Periodic minorants for the fluxonium potential 0.25φ² + 2 cos φ

A Josephson junction shunted by an inductor, at half a flux quantum, has H = 4n² + V in units of its charging energy, with V = 0.25φ² + 2 cos φ. Here n = −i d/dφ, and φ runs over the whole line. Bound the two lowest levels, E₀ and E₁.

Bounds, including those on π² and E₁ − E₀, are rounded outwards (lower ones down, upper ones up). Gaps come from the printed numbers.

Replacing the cosine by −2 leaves an oscillator of frequency 2, so E₀ ≥ −1.00 and E₁ ≥ 1.00. To do better, take a whole number M, put z = cos(φ/M), and keep the first J of the positive terms in φ² = M²[2(1 − z) + (1/3)(1 − z)² + (4/45)(1 − z)³ + …], for |φ| ≤ πM. Neumann cuts at ±πM only lower the levels, so in each parity the lesser of the inner level and the least V outside is a lower bound. With M = 2, V > 7.8 outside, as π² > 9.8, and J = 1 gives V ≥ 4z² − 2z inside. The inner problem's lowest even and odd states ψ have the sign of a factor G, so μₜ = ∫zᵗGψ dφ are moments of a positive measure (Handy and Bessis). Write (H − E)Gh(z) = GR, with primes for d/dz. Then ∫GRψ dφ = 0 is their recursion.
For E₀, with G = 1 and μ₀ = 1:
  R = (z² − 1)h″ + zh′ + (4z² − 2z − E)h
  4μₜ₊₂ − 2μₜ₊₁ + [t² − E]μₜ − t(t − 1)μₜ₋₂ = 0
  μ₂ = 0.25E + 0.5μ₁
  μ₃ = 0.125E + 0.25Eμ₁
  μ₄ = (8 − 3E + E² − 8μ₁ + 4Eμ₁)/16
At E = 1,
  h = z⁴ − 3z³ − 6z² + 7z + 11.1
  h′ = 4z³ − 9z² − 12z + 7
  h″ = 12z² − 18z − 12
  R = 4z⁶ − 14z⁵ − 3z⁴ + 16z³ + 0.4z² − 4.2z + 0.9
R is positive for −1 < z < 1, with minimum 0.047 at z ≈ 0.324. As h > 0 too, the local energy E + R/h exceeds E, and E₀ > 1 (Barta).
For E₁, with G = sin(φ/4) and μ₀ = 1:
  R = (z² − 1)h″ + (2z + 1)h′ + (4z² − 2z + 0.25 − E)h
  4μₜ₊₂ − 2μₜ₊₁ + [0.25(2t + 1)² − E]μₜ + tμₜ₋₁ − t(t − 1)μₜ₋₂ = 0
  μ₂ = (−1 + 4E + 8μ₁)/16
  μ₃ = (−9 + 4E − 10μ₁ + 8Eμ₁)/32
  μ₄ = (117 − 88E + 16E² − 368μ₁ + 64Eμ₁)/256
At E = 1.55,
  h = z⁴ − 300z³ − 240z² + 1040z + 1140
  h′ = 4z³ − 900z² − 480z + 1040
  h″ = 12z² − 1800z − 480
  R = 4z⁶ − 1202z⁵ − 341.3z⁴ + 1434z³ + 440z² − 232z + 38
R is positive for −1 < z < 1, with minimum 18 at z ≈ 0.155. Also h > 0, so E₁ > 1.55.

The table has the best bounds found for other M and J too, each with an exactly checked h. Diagonalization guides the choice of M, E and the highest moment, and the times leave out the lower orders run first. The gap is from E₀'s lower bound to its best upper bound, which is given below, relative to E₁ − E₀ ≈ 0.776.

M | J | highest moment in either parity | E₀ ≥ | E₁ ≥ | gap | seconds
2 | 1 | 8 | 1.08 | 1.64 | 0.31 | 0.1
2 | 2 | 12 | 1.245 | 1.93 | 0.096 | 0.2
3 | 1 | 16 | 1.223 | 1.91 | 0.12 | 0.2
3 | 3 | 16 | 1.3162 | 2.0875 | 0.0046 | 0.3
4 | 4 | 24 | 1.31962 | 2.09529 | 1.7×10⁻⁴ | 0.6
5 | 8 | 32 | 1.31975201 | 2.09561971 | 1.7×10⁻⁷ | 2

For M = 3 and J = 3 the potential is 7.8z³ + 1.35z² − 12.6z + 5.45. Moments up to z⁴, z⁸, z¹² and z¹⁶ give E₀ ≥ 0.1, 1.18, 1.3145 and 1.3162.

From above, a Gaussian of variance v, and φ times it, have the energies
  1/v + 0.25v + 2 exp(−0.5v)
  3/v + 0.75v + 2(1 − v) exp(−0.5v)

oscillator states of each parity | v | E₀ ≤ | E₁ ≤
1 | 4 | 1.53 | 2.94
4 | 1.4 | 1.32005 | 2.09628
12 | 1 | 1.31975214 | 2.09561991
45 | 0.8 | 1.31975214 | 2.09561991

So the best bounds put the transition energy E₁ − E₀ in [0.77586757, 0.77586790].